Which of P, Q, G, T1 and T2 are needed: one C=C bond and one C–C π bond of pentalene with its C5–H12 bond stretched to 1.70 Å

Pentalene (C₈H₆, SMILES C1=CC2=CC=CC2=C1, with its heavy atoms numbered from the left), with its C5–H12 bond stretched from 1.08 to 1.70 Å. Bond lengths in Å: C3–C4, C5–C6 1.35. We keep 6 electrons in 6 localized RHF/6-31G orbitals, and freeze the other 48. Filled in the mean field: 1 = σ(C5–C6), 2 = π(C3–C4), 3 = π(C5–C6). Empty: 4 = π*(C5–C6), 5 = π*(C3–C4), 6 = σ*(C5–C6).

H = Σ h_pq E_pq + ½ Σ (pq|rs)(E_pq E_rs − δ_qr E_ps), where E_pq = a_p†a_q + b_p†b_q, and a and b annihilate up and down electrons. Our bounds are for this finite model, defined by these rounded integrals, with h_pq = h_qp, (pq|rs) = (qp|rs) = (rs|pq) and all others zero. Repulsion integrals under 4 were replaced by their mean field. All energies are in millihartree.
h11 = −3070, h22 = −1777, h33 = −2252, h44 = −1958, h55 = −1475, h66 = −1778, h16 = −42, h23 = −67, h24 = −77, h25 = 75, h34 = −46, h35 = −75, h45 = −15
(11|11) = 752, (11|22) = 242, (11|33) = 505, (11|44) = 507, (11|55) = 255, (11|66) = 677, (22|22) = 429, (22|33) = 239, (22|44) = 239, (22|55) = 445, (22|66) = 240, (33|33) = 442, (33|44) = 451, (33|55) = 250, (33|66) = 490, (44|44) = 482, (44|55) = 252, (44|66) = 514, (55|55) = 486, (55|66) = 254, (66|66) = 663
(13|13) = 62, (14|14) = 25, (16|16) = 146, (23|23) = 8, (24|24) = 10, (25|25) = 128, (34|34) = 133, (35|35) = 13, (36|36) = 27, (45|45) = 11, (46|46) = 40
(11|16) = 6, (11|23) = −5, (11|24) = 35, (11|25) = −21, (11|35) = 49, (11|45) = 18, (22|16) = 11, (22|23) = 6, (22|24) = −30, (22|25) = 13, (22|34) = 19, (22|35) = −33, (33|16) = 7, (33|24) = 29, (33|25) = −23, (33|34) = 8, (33|35) = 35, (33|45) = 15, (44|16) = −6, (44|23) = −4, (44|24) = 33, (44|25) = −20, (44|34) = −7, (44|35) = 36, (44|45) = 13, (55|16) = 18, (55|23) = 10, (55|24) = −32, (55|25) = −7, (55|34) = 28, (55|35) = −37, (55|45) = 5, (66|23) = −4, (66|24) = 36, (66|25) = −24, (66|35) = 45, (66|45) = 18
(13|15) = 13, (13|26) = 5, (13|46) = 45, (13|56) = 4, (14|36) = 25, (14|56) = 6, (15|46) = 9, (16|23) = 15, (16|24) = −7, (16|25) = −11, (16|34) = 106, (16|35) = 4, (16|45) = 23, (23|25) = −22, (23|34) = 20, (23|45) = 6, (24|25) = −5, (24|34) = −9, (24|35) = 9, (25|34) = −14, (25|45) = −25, (26|46) = 4, (34|45) = 26, (36|56) = 6

We want the energy E of the lowest singlet to within 0.4. In which order should the standard conditions be added, and which make others redundant? The variational 2-RDM (two-electron reduced density matrix) lower bound, or bootstrap, is a semidefinite program. Its unknowns are the one- and two-body moments (expectation values), and it minimizes ⟨H⟩ under conditions that the true state meets. The moments that it finds, the minimizer, need not be those of any state. They can be taken real, and averaged over spin rotations and the changes of orbitals' signs that leave H unchanged. They obey the sum rules ⟨N⟩ = 6, ⟨E_pq N⟩ = 6⟨E_pq⟩ and ⟨S²⟩ = 0, with ⟨b_p†a_q S₊⟩ = 0 since S₊ = Σ a_p†b_p annihilates a singlet. The usual conditions are ⟨O†O⟩ ≥ 0 for every O that removes two electrons (the P condition), adds two (Q) or moves one (G), and each splits into a singlet and a triplet block by the spin of O. We start with Q alone. We leave aside doublet T2, which is by far the largest block. At each step we try several further conditions, and keep the cheapest that meets the target, or else the cheapest that gains at least three quarters as much as the best.

For orbital 1, say, α1 = a1†a1, β1 = b1†b1, α1′ = 1 − α1, n1 = E11, m1 = 2 − n1, S1 is its spin, and z1, s1 and d1 project on zero, single and double occupation. A configuration lists the number of electrons in each orbital. The upper bound comes from a trial state, here the lowest singlet eigenvector, at −8843.812. Its main configurations, with their weights rounded down, are 222000 92.7%, 202020 2.7%, 220200 2.7%, 121101 0.75%, 022002 0.26%, 211110 0.19%. Numbers are computed in floating point unless they are called proved. Proved bounds are rounded outwards. Unproved energies and gains can be off by 1 in their last digit, as we round them so that they add up. Working uses the printed numbers, an expectation value given without working uses the unrounded moments, and a 0 may be a small number rounded.

Step 1. Q alone gives −10971.074, which leaves a gap of 2127.262. We show a few of the moments, rounded, in units of 10⁻³. We mostly pick ones that differ a lot from the trial state's, or that a test below depends on.
moment | meaning | trial state | minimizer
d5 | π*(C3–C4) doubly occupied | 29 | −1952
d6 | σ*(C5–C6) doubly occupied | 3 | −1984
n4 | electrons in π*(C5–C6) | 71 | 1995
n5n6 | electrons in π*(C3–C4) times electrons in σ*(C5–C6) | 1 | 6850
S5·S6 | spin correlation of π*(C3–C4) and σ*(C5–C6) | 0 | −2209
E53 | an electron from π(C5–C6) to π*(C3–C4) | 25 | 292
E61 | an electron from σ(C5–C6) to σ*(C5–C6) | 2 | 142
Against the trial state, the minimizer changes the terms of H that move no electrons by −2136.99. Among the others, it saves most on moving an electron from π(C5–C6) to π*(C3–C4) (−73.19).

To find the numbered tests, we scan thousands of simple inequalities at the minimizer, and pick a few that it breaks, favouring short ones with a large estimated gain.

(1) An orbital that is empty or doubly occupied acts as a spin ½ (Anderson's pseudospin), which adding a pair flips. W = ¼[(n5 − 1)(n6 − 1) − (E56² + E65²)] is a product of the pseudospins of π*(C3–C4) and σ*(C5–C6). It is ¼ or −¾ if neither is singly occupied, and otherwise 0. So W ≤ ¼(1 − s5).
⟨¼(1 − s5) − W⟩ = ⟨¼ n6 + ½ d5 − ¼ n5n6 + ½ E65²⟩ = ¼(−984) + ½(−1952) − ¼(6850) + ½(0) = −2934.5, which is impossible. The trial state gives 18.

(2) This tests the spins and occupations of π*(C3–C4) and σ*(C5–C6) with the G operators u = a5†a6 and v = b5†b6.
⟨u†u⟩ = ⟨α5′α6⟩ = ⟨α6 − α5α6⟩ = −492 − 976 = −1468, which is already impossible
⟨v†v⟩ = ⟨β5′β6⟩ = ⟨β6 − β5β6⟩ = −492 − 976 = −1468, which is already impossible
⟨u†v⟩ = ⟨a5†b6†b5a6⟩ = 1472
For O = u − v, ⟨O†O⟩ = −1468 + (−1468) − 2(1472) = −5880, which is impossible. The trial state gives 13.8.

Erdahl's T1 condition is ⟨O†O + OO†⟩ ≥ 0 for any sum O of products of three annihilators. The three-body terms cancel. T2 is like T1, but for products of a creator followed by two annihilators. Doublet or quartet limits O to that spin.
A condition's cost is its number of Lagrange multipliers: one for an equation or inequality, and r(r + 1)/2 for each spin block with r rows, which makes 2034 for P, Q and G. Its least eigenvalue is that of its matrix at the current minimizer, in the moments' units, with a row for each distinct product of operators. Its gain is the rise in the bound when we add it and solve again.
condition | cost | least eigenvalue | gain
singlet P | 231 | −1991 | 1823.343
triplet P | 120 | −500 | 1281.189
singlet G | 666 | −5983 | 2113.199
triplet G | 666 | −2991 | 1945.746
doublet T1 | 2485 | −1996 | 2005.451
quartet T1 | 210 | −500 | 1274.706
quartet T2 | 4095 | −2991 | 2003.855
We keep singlet P, and the gap falls to 303.919.

Step 2.
moment | meaning | trial state | minimizer
m3n4 | holes in π(C5–C6) times electrons in π*(C5–C6) | 126 | −479
n5n6 | electrons in π*(C3–C4) times electrons in σ*(C5–C6) | 1 | 1724
S3·S4 | spin correlation of π(C5–C6) and π*(C5–C6) | −4 | 427
S5·S6 | spin correlation of π*(C3–C4) and σ*(C5–C6) | 0 | 423
E53 | an electron from π(C5–C6) to π*(C3–C4) | 25 | −236

(3) This tests the spins and occupations of π(C5–C6) and π*(C5–C6) with the G operators u = a3†a4 and v = b3†b4.
⟨u†u⟩ = ⟨α3′α4⟩ = −262, which is already impossible
⟨v†v⟩ = ⟨β3′β4⟩ = −262, which is already impossible
⟨u†v⟩ = ⟨a3†b4†b3a4⟩ = −285
For O = u + v, ⟨O†O⟩ = −262 + (−262) + 2(−285) = −1094, which is impossible. The trial state gives 72.

(4) An odd number of electrons in π(C3–C4) and π*(C3–C4) leaves a net spin. With Y = m2 − n5 + 2 n6 − 1 and T = S2 − S5, Y + 2Tz is odd, so its square is at least 1, and averaging over rotations gives 3Y² + 4T² ≥ 3.
⟨Y²⟩ = ⟨1 − m2 + 3 n5 + 2 z2 + 2 d5 + 8 d6 − 2 m2n5 + 4 m2n6 − 4 n5n6⟩ = 1000 − 451 + 3(243) + 2(29) + 2(22) + 8(18) − 2(772) + 4(−281) − 4(1724) = −8040
⟨T²⟩ = ⟨¾ s2 + ¾ s5 − 2 S2·S5⟩ = ¾(392) + ¾(199) − 2(−85) ≈ 613
⟨3Y² + 4T² − 3⟩ = 3(−8040) + 4(613) − 3000 = −24668, which is impossible. The trial state gives 102.

condition | cost | least eigenvalue | gain
triplet P | 120 | −470 | 169.460
singlet G | 666 | −1312 | 295.029
triplet G | 666 | −340 | 162.265
doublet T1 | 2485 | −697 | 287.404
quartet T1 | 210 | −479 | 195.086
quartet T2 | 4095 | −711 | 287.679
We keep singlet G, and the gap falls to 8.890.

Step 3. The unit is now 10⁻⁴.
moment | meaning | trial state | minimizer
d6 | σ*(C5–C6) doubly occupied | 32 | 66
z1 | σ(C5–C6) empty | 31 | 66
m2m3 | holes in π(C3–C4) times holes in π(C5–C6) | 74 | 710
n4n5 | electrons in π*(C5–C6) times electrons in π*(C3–C4) | 69 | 709
E61² | a pair from σ(C5–C6) to σ*(C5–C6) | −1078 | −1601
With K = n4 + n5 + n6 electrons excited, ⟨K(K − 1)⟩/⟨K⟩ would be 1 for double excitations alone. It is 1.07 in the trial state and 2.24 in the minimizer, whose excitations come in larger bunches.

(5) An odd number of electrons in π(C5–C6) leaves a net spin. With Y = m3 − 1 and T = 2 S1 + S3 + 2 S6, Y + 2Tz is odd, so 3Y² + 4T² ≥ 3.
⟨Y²⟩ = ⟨1 − m3 + 2 z3⟩ = 10000 − 739 + 2(326) = 9913
⟨T²⟩ = ⟨3 s1 + ¾ s3 + 3 s6 + 4 S1·S3 + 8 S1·S6 + 4 S3·S6⟩ = 3(54) + ¾(87) + 3(20) + 4(−59) + 8(−56) + 4(29) ≈ −281
⟨3Y² + 4T² − 3⟩ = 3(9913) + 4(−281) − 30000 = −1385, which is impossible. The trial state gives 251.

(6) This tests the spins and occupations of σ(C5–C6), π*(C5–C6) and σ*(C5–C6) with the T2 operators u = b6†a4a6 and v = b1†a1a4, writing (u,v) for ⟨u†v + vu†⟩.
(u,u) = ⟨α4α6β6′ + α4′α6′β6⟩ = ⟨β6 + α4α6 − α4β6 − α6β6⟩ = 76 + 27 − 67 − 66 = −30, which is already impossible
(v,v) = ⟨α1β1′α4 + α1′β1α4′⟩ = ⟨α1′ − α1′β1′ − α1′α4 + β1′α4⟩ = 93 − 66 − 42 + 65 = 50
(u,v) = ⟨a1†b6†b1a6⟩ = 37
For O = 2u − v, (O,O) = 4(−30) + 50 − 4(37) = −218, which is impossible. The trial state gives 1.5.

condition | cost | least eigenvalue | gain
triplet P | 120 | −24 | 1.879
triplet G | 666 | −258 | 5.307
doublet T1 | 2485 | −187 | 7.980
quartet T1 | 210 | −26 | 2.940
quartet T2 | 4095 | −248 | 8.200
We keep doublet T1, and the gap falls to 0.910.

Step 4. The unit is now 10⁻⁵.
moment | meaning | trial state | minimizer
m3n5 | holes in π(C5–C6) times electrons in π*(C3–C4) | 743 | 1022
S1·S3 | spin correlation of σ(C5–C6) and π(C5–C6) | −345 | −414
S2·S4 | spin correlation of π(C3–C4) and π*(C5–C6) | −171 | −239
S3·S5 | spin correlation of π(C5–C6) and π*(C3–C4) | −182 | −252
E41E63 | electrons from σ(C5–C6) to π*(C5–C6) and from π(C5–C6) to σ*(C5–C6) | 1139 | 512
Against the trial state, the minimizer changes the terms of H that move no electrons by +1.59. Among the others, it saves most on moving two electrons from σ(C5–C6) and π(C5–C6) to π*(C5–C6) and σ*(C5–C6) (−1.17), then two electrons from π(C3–C4) and π(C5–C6) to π*(C5–C6) and π*(C3–C4) (−0.77), then a pair from π(C5–C6) to π*(C5–C6) (−0.50).

(7) This tests the spins and occupations of σ(C5–C6), π(C5–C6) and σ*(C5–C6) with the T2 operators u = b1†a1a3 and v = b6†a3a6.
(u,u) = ⟨α1β1′α3 + α1′β1α3′⟩ = ⟨β1′ − α1′β1′ + α1′α3′ − β1′α3′⟩ = 735 − 318 + 87 − 363 = 141
(v,v) = ⟨α3α6β6′ + α3′α6′β6⟩ = ⟨α6 − α3′α6 + α3′β6 − α6β6⟩ = 740 − 173 + 307 − 323 = 551
(u,v) = ⟨a1†b6†b1a6⟩ = 312
For O = 5u − 3v, (O,O) = 25(141) + 9(551) − 30(312) = −876, which is impossible. The trial state gives 100.

(8) X = α2′ + α3′ − α5 takes integer values, so X(X − 1) ≥ 0.
⟨½X(X − 1)⟩ = ⟨α5 + α2′α3′ − α2′α5 − α3′α5⟩ = 3120 + 215 − 3015 − 339 = −19, which is impossible. The trial state gives 0.3.

condition | cost | least eigenvalue | gain
triplet P | 120 | 4.4 | 0.000
triplet G | 666 | −84 | 0.158
quartet T1 | 210 | −22 | 0.184
quartet T2 | 4095 | −69 | 0.351
The last addition has cut the gain of triplet P from 1.879 to 0.000. We keep quartet T2, and the gap falls to 0.559.

In one more step we solve with 3 conditions, but the one that we would keep narrows the gap by only 3%. We stop without it.

The bound falls short of the target.

T2′ extends T2 by letting each of its two squares add its own single annihilators, on any of the same orbitals, to O.
We are left with singlet Q, triplet Q, singlet P, singlet G, doublet T1 and quartet T2, which cost 7828 and leave 0.559. For comparison, P, Q and G leave 3.279, and all nine blocks leave 0.542. Adding all of T2′ to those, at a cost of 30201, would leave 0.060.

For the conditions that we kept, the Lagrange multipliers write H as a constant plus terms with nonnegative expectation values (a sum-of-squares certificate, too long to print). Rounding them and the trial state, checking in exact arithmetic and rounding the result outwards proves −8844.371 ≤ E ≤ −8843.811.
Evaluating the certificate in the trial state shows where the remaining gap is, rounded so as to add up: 0.056 in singlet Q, 0.059 in singlet P, 0.314 in singlet G, 0.055 in doublet T1 and 0.075 in quartet T2. The other condition has under 0.001.